Lower bounds from smaller clusters, for charges (+2, +2, −1, −1, −1) of masses (5, 1.5, 1, 1, 1)

Five point charges move in continuous three-dimensional space, with H = Σ pᵢ²/2mᵢ + Σᵢ<ⱼ qᵢqⱼ/rᵢⱼ and ħ = 1. Particles 1 to 5 have charges +2, +2, −1, −1, −1 and masses 5, 1.5, 1, 1, 1. E is the bottom of the spectrum, at zero total momentum. No exclusion principle is imposed, as if identical particles were bosons or all had different internal states. Labels such as 13 name groups of particles. Bound E by splitting H.

Bounds are rounded outwards (lower ones down, upper ones up), with each ν in the sums over pairs rounded down. Gaps, and percentages of them, come from the printed numbers.

If H is split into pieces, E is at least the sum of their ground energies. An attraction −g/r with kinetic energy νk²/2, where the momentum k is conjugate to the separation, has the ground energy −g²/(2ν). An isolated pair has ν = 1/mᵢ + 1/mⱼ:
attracting pairs | g | ν | energy alone
13, 14, 15 | 2 | 1.2 | −5/3
23, 24, 25 | 2 | 5/3 | −1.2

Drop the repulsions (12, 34, 35, 45) and divide each particle's kinetic energy equally among its attractions. Rounded down, the pairs get ν₁₃ = ν₁₄ = ν₁₅ = 17/30; ν₂₃ = ν₂₄ = ν₂₅ = 13/18, so E ≥ −½[3 × 4/(17/30) + 3 × 4/(13/18)] ≥ −18.896. Better, particle 1 gives 1/3 to 13, 1/3 to 14 and 1/3 to 15; 2 gives 1/3 to 23, 1/3 to 24 and 1/3 to 25; 3 gives 0.58 to 13 and 0.42 to 23; 4 gives 0.58 to 14 and 0.42 to 24; 5 gives 0.58 to 15 and 0.42 to 25. Then ν₁₃ = ν₁₄ = ν₁₅ = 0.6466; ν₂₃ = ν₂₄ = ν₂₅ = 0.6422, and E ≥ −½[3 × 4/0.6466 + 3 × 4/0.6422] ≥ −18.623.

At zero total momentum p₁ can be eliminated, and any combination Σcₙpₙ with cⱼ − cᵢ = 1 (and c₁ = 0) is conjugate to the separation of i and j. A semidefinite program picks
k₁₃ = 0.304p₂ + p₃ + 0.163p₄ + 0.163p₅, ν₁₃ = 0.851
k₁₄ = 0.304p₂ + 0.163p₃ + p₄ + 0.163p₅, ν₁₄ = 0.851
k₁₅ = 0.304p₂ + 0.163p₃ + 0.163p₄ + p₅, ν₁₅ = 0.851
k₂₃ = −0.465p₂ + 0.535p₃ − 0.108p₄ − 0.108p₅, ν₂₃ = 0.971
k₂₄ = −0.465p₂ − 0.108p₃ + 0.535p₄ − 0.108p₅, ν₂₄ = 0.971
k₂₅ = −0.465p₂ − 0.108p₃ − 0.108p₄ + 0.535p₅, ν₂₅ = 0.971
To three decimals, Σνk² is 0.866p₂² + 1.197p₃² + 1.197p₄² + 1.197p₅² + 0.398p₂·p₃ + 0.398p₂·p₄ + 0.398p₂·p₅ + 0.398p₃·p₄ + 0.398p₃·p₅ + 0.398p₄·p₅, and twice the kinetic energy is 0.867p₂² + 1.2p₃² + 1.2p₄² + 1.2p₅² + 0.4p₂·p₃ + 0.4p₂·p₄ + 0.4p₂·p₅ + 0.4p₃·p₄ + 0.4p₃·p₅ + 0.4p₄·p₅. Unrounded, the latter minus the former is positive semidefinite. So E ≥ −½[3 × 4/0.851 + 3 × 4/0.971] ≥ −13.230.

A triple can also keep part of a repulsion. Each takes a positive part of the kinetic form, which fixes its three ν (rounded here, with their shares of the isolated values; the rest of each is spent in triples that lack that pair). Its energy is at least inf (hφ)/φ for its Hamiltonian h and any φ > 0 (Barta). Here log φ is a polynomial of 255 terms in compactified distances, and Bernstein expansions verify the infimum. With optimized shares:
134 (and likewise 135, 145): potential −0.48/r₁₃ − 0.48/r₁₄ + 0.54/r₃₄, with ν₁₃ = 0.2437 (20%), ν₁₄ = 0.2437 (20%), ν₃₄ = 0.0742 (3.7%). Its pair 13 alone would have −0.4727, and the triple is above −0.4778.
234 (and likewise 235, 245): potential −0.39/r₂₃ − 0.39/r₂₄ + 0.46/r₃₄, with ν₂₃ = 0.2714 (16%), ν₂₄ = 0.2714 (16%), ν₃₄ = 0.0122 (0.61%). Its pair 23 alone would have −0.2802, and the triple is above −0.2830.
123 (and likewise 124, 125): potential −1.04/r₁₃ − 1.22/r₂₃ + (4/3)/r₁₂, with ν₁₃ = 0.6568 (55%), ν₂₃ = 0.8704 (52%), ν₁₂ = 0.0270 (3.1%). Its pair 23 alone would have −0.8550, and the triple is above −0.8608.
So E ≥ −3 × 0.4778 − 3 × 0.2830 − 3 × 0.8608 ≥ −4.865.

From above, 300 correlated Gaussians give E ≤ −3.825, in ball arithmetic. Relative to that energy:
pieces | E ≥ | gap | seconds
pairs, equal shares | −18.896 | 394% | –
pairs, tuned shares | −18.623 | 387% | –
pairs, mixed momenta | −13.230 | 246% | 0.02
triples | −4.865 | 27% | 63
Thus −4.865 ≤ E ≤ −3.825, from the row for triples. Triples close 89% of the gap that pairs leave.

The rest is uncertified. The triples' own trial energies add up to −4.828, so up to about 3.6% of their gap comes from bounding them, and the rest from the splitting. With the repulsions dropped, the best triples would give about −12.7. In the Gaussian state the repulsion is 2.37 (12) and 2.11 (34, 35, 45), or 48% of the pairs' gap of 9.405. Each triple's mean in that state exceeds its bound. The last column is the loss, relative to |E|, of the best splitting without that triple and its copies.
triple | mean | excess, over all copies | loss without it
134 (×3) | −0.3666 | 0.3336 | 28%
234 (×3) | −0.1362 | 0.4404 | 20%
123 (×3) | −0.7726 | 0.2646 | 108%

The relaxations' optimal ⟨1/r⟩, beside the Gaussian state's:
pairs | coupling | pairs' optimum | triples' optimum | Gaussians
12 | +4 | dropped | 0.52 | 0.593
13, 14, 15 | −2 | 2.35 | 1.2 | 1.16
23, 24, 25 | −2 | 2.06 | 0.94 | 0.862
34, 35, 45 | +1 | dropped | 0.38 | 0.702